Contact forces on a line: energy bounds for AABB and AAABB with masses 2 : 1

Particles on a continuous line, at zero total momentum, have H = Σpᵢ²/2mᵢ − Σgᵢⱼ δ(xᵢ − xⱼ), with ħ = 1, masses m_A = 2 and m_B = 1, and couplings g_AA = 0, g_AB = 2 and g_BB = 1. Like particles are bosons. Bound the bottom E of the spectrum of AABB and AAABB, and test its stability.

Bounds given as decimals are rounded outwards (lower ones down, upper ones up), and decimal values of ε down. Percentages come from the printed numbers.

Pairs. If the kinetic energy is shared out as Σaᵢⱼpᵢⱼ², with pᵢⱼ conjugate to xᵢ − xⱼ, each attractive pair contributes at least −g²/4a. With μ the reduced mass, the naive a = 1/[2μ(N − 1)], for N particles, drops the pairs' overall motion, and Hall and Post's a = (mᵢ + mⱼ)/(2μΣm) does not. Their optimized version also mixes spectators' momenta into each pᵢⱼ (particles are numbered alphabetically). Percentages are gaps to the best upper bound, relative to its size.
For AABB, the attractive pairs AB and BB get a = (1/4, 1/3) and E ≥ 4 × (−4) − 3/4 = −67/4 (112%), or a = (3/8, 1/3) and E ≥ 4 × (−8/3) − 3/4 = −137/12 (44%). With p₁₃ = (p₁ − p₃)/2 − (1/140)p₂ + (4/35)p₄ and p₃₄ = (p₃ − p₄)/2, the shares can be a = (0.48582, 0.26670), rounded down, and E ≥ −9.171 (16%).
For AAABB, the attractive pairs AB and BB get a = (3/16, 1/4) and E ≥ 6 × (−16/3) − 1 = −33 (161%), or a = (9/32, 1/4) and E ≥ 6 × (−32/9) − 1 = −67/3 (76%). With p₁₄ = (p₁ − p₄)/2 − (3/71)(p₂ + p₃) + (15/284)p₅ and p₄₅ = (p₄ − p₅)/2, the shares can be a = (0.4237, 0.2230), rounded down, and E ≥ −15.29 (21%).

Orderings. Cut space into the orderings of the particles, and split each contact's g into shares y and y′ for the two orderings that meet there. In one ordering, give the particles numbers u that step up by y from left to right. Completing the squares |∂ᵢΨ + 2mᵢuᵢΨ|², with Σmu shifted to 0, absorbs those shares and leaves the energy ε = −2[Σmu² − (Σmu)²/Σm], so E ≥ min ε. One choice is y = g/2. Another is Barta's, 2mᵢuᵢ = −∂ᵢ ln ψ for ψ = exp(−Σκᵢⱼ|xᵢ − xⱼ|) with κ = μg, and then ε is ψ's local energy. Mirror images are counted together.
For AABB, κ = 0 (AA), 4/3 (AB) and 1/2 (BB).
ordering | ε for y = g/2 | 2mu from ψ | its ε
AABB | −53/12 | −8/3, −8/3, 13/6, 19/6 | −131/12
ABAB | −44/3 | −8/3, −1/2, 0, 19/6 | −83/12
ABBA | −51/4 | −8/3, −1/2, 1/2, 8/3 | −137/36
BAAB | −4 | −19/6, 0, 0, 19/6 | −361/36
Halving is limited by ABAB, where u = (0, 1, 2, 3) and E ≥ −2[18 − 8²/6] = −44/3 (86%). Barta's choice is limited by AABB, and gives E ≥ −131/12 (38%).
For AAABB, κ = 0 (AA), 4/3 (AB) and 1/2 (BB).
ordering | ε for y = g/2 | 2mu from ψ | its ε
AAABB | −79/16 | −8/3, −8/3, −8/3, 7/2, 9/2 | −259/12
AABAB | −20 | −8/3, −8/3, 5/6, 0, 9/2 | −505/36
AABBA | −279/16 | −8/3, −8/3, 5/6, 11/6, 8/3 | −265/36
ABAAB | −16 | −8/3, −11/6, 0, 0, 9/2 | −163/12
ABABA | −36 | −8/3, −11/6, 0, 11/6, 8/3 | −83/12
BAAAB | −4 | −9/2, 0, 0, 0, 9/2 | −81/4
Halving is limited by ABABA, where u = (0, 1, 2, 3, 4) and E ≥ −2[50 − 16²/8] = −36 (184%). Barta's choice is limited by AAABB, and gives E ≥ −259/12 (70%).

Best shares. Maximizing min ε, with y + y′ ≥ g at each contact, is a convex problem, whose solution is rounded here. The last column compares its multipliers with the orderings' probabilities in the best one-term trial state, each rounded so that they add up to 1. For AABB:
ordering | y | ε | probability
AABB | 0, 1.46, 0.5 | −8.048 | 0.308 / 0.265
ABAB | 0.58, 0.54, 1.26 | −8.006 | 0.347 / 0.367
ABBA | 0.74, 0.5, 0.74 | −8.091 | 0.133 / 0.178
BAAB | 1.42, 0, 1.42 | −8.066 | 0.212 / 0.190
So E ≥ −8.091, and with six decimals in y, E ≥ −8.043 (1.7%, 0.07 s).
For AAABB:
ordering | y | ε | probability
AAABB | 0, 0, 1.82, 0.5 | −13.11 | 0.185 / 0.139
AABAB | 0, 0.98, 0.18, 1.58 | −13.20 | 0.206 / 0.193
AABBA | 0, 1.15, 0.5, 0.42 | −13.19 | 0.170 / 0.220
ABAAB | 0.19, 1.02, 0, 1.72 | −13.12 | 0.222 / 0.223
ABABA | 0.28, 0.85, 0.85, 0.28 | −13.11 | 0.095 / 0.127
BAAAB | 1.81, 0, 0, 1.81 | −13.11 | 0.122 / 0.098
So E ≥ −13.20, and with six decimals in y, E ≥ −13.15 (3.9%, 0.03 s).

Upper bounds. The state exp(−Σ c × gap between neighbours) is continuous if each rate c depends only on the two groups that the gap separates, and an ordering then has weight Π1/c, as does its mirror image.
For AABB, ψ has c = 8/3 (A|ABB), 19/6 (B|AAB), 16/3 (AA|BB) and 19/6 (AB|AB), and the weighted mean of its ε gives E ≤ −7.621. Rates (3.1, 3, 5, 3.6) give −7.842, and a sum of six such terms gives −7.906 (2.0 s).
For AAABB, ψ has c = 8/3 (A|AABB), 9/2 (B|AAAB), 16/3 (AA|ABB), 9/2 (AB|AAB) and 8 (BB|AAA), and the weighted mean of its ε gives E ≤ −11.87. Rates (3.5, 4, 5.9, 5.1, 7.1) give −12.59, and a sum of six such terms gives −12.66 (0.9 s).

Result. The same method bounds the fragments, whose energies are the break-up thresholds. For AABB, −8.043 ≤ E ≤ −7.906. The thresholds obey E(ABB) ≥ −3.622, E(AAB) ≥ −3.056, E(AB) + E(AB) ≥ −2.667 and E(BB) + E(AA) ≥ −0.250, so AABB is stable by at least 4.2. For AAABB, −13.15 ≤ E ≤ −12.66. The thresholds obey E(AABB) ≥ −8.05, E(AAAB) ≥ −5.01, E(AAB) + E(AB) ≥ −4.39 and E(ABB) + E(AA) ≥ −3.63, and the rest are no lower than the last, so AAABB is stable by at least 4.6.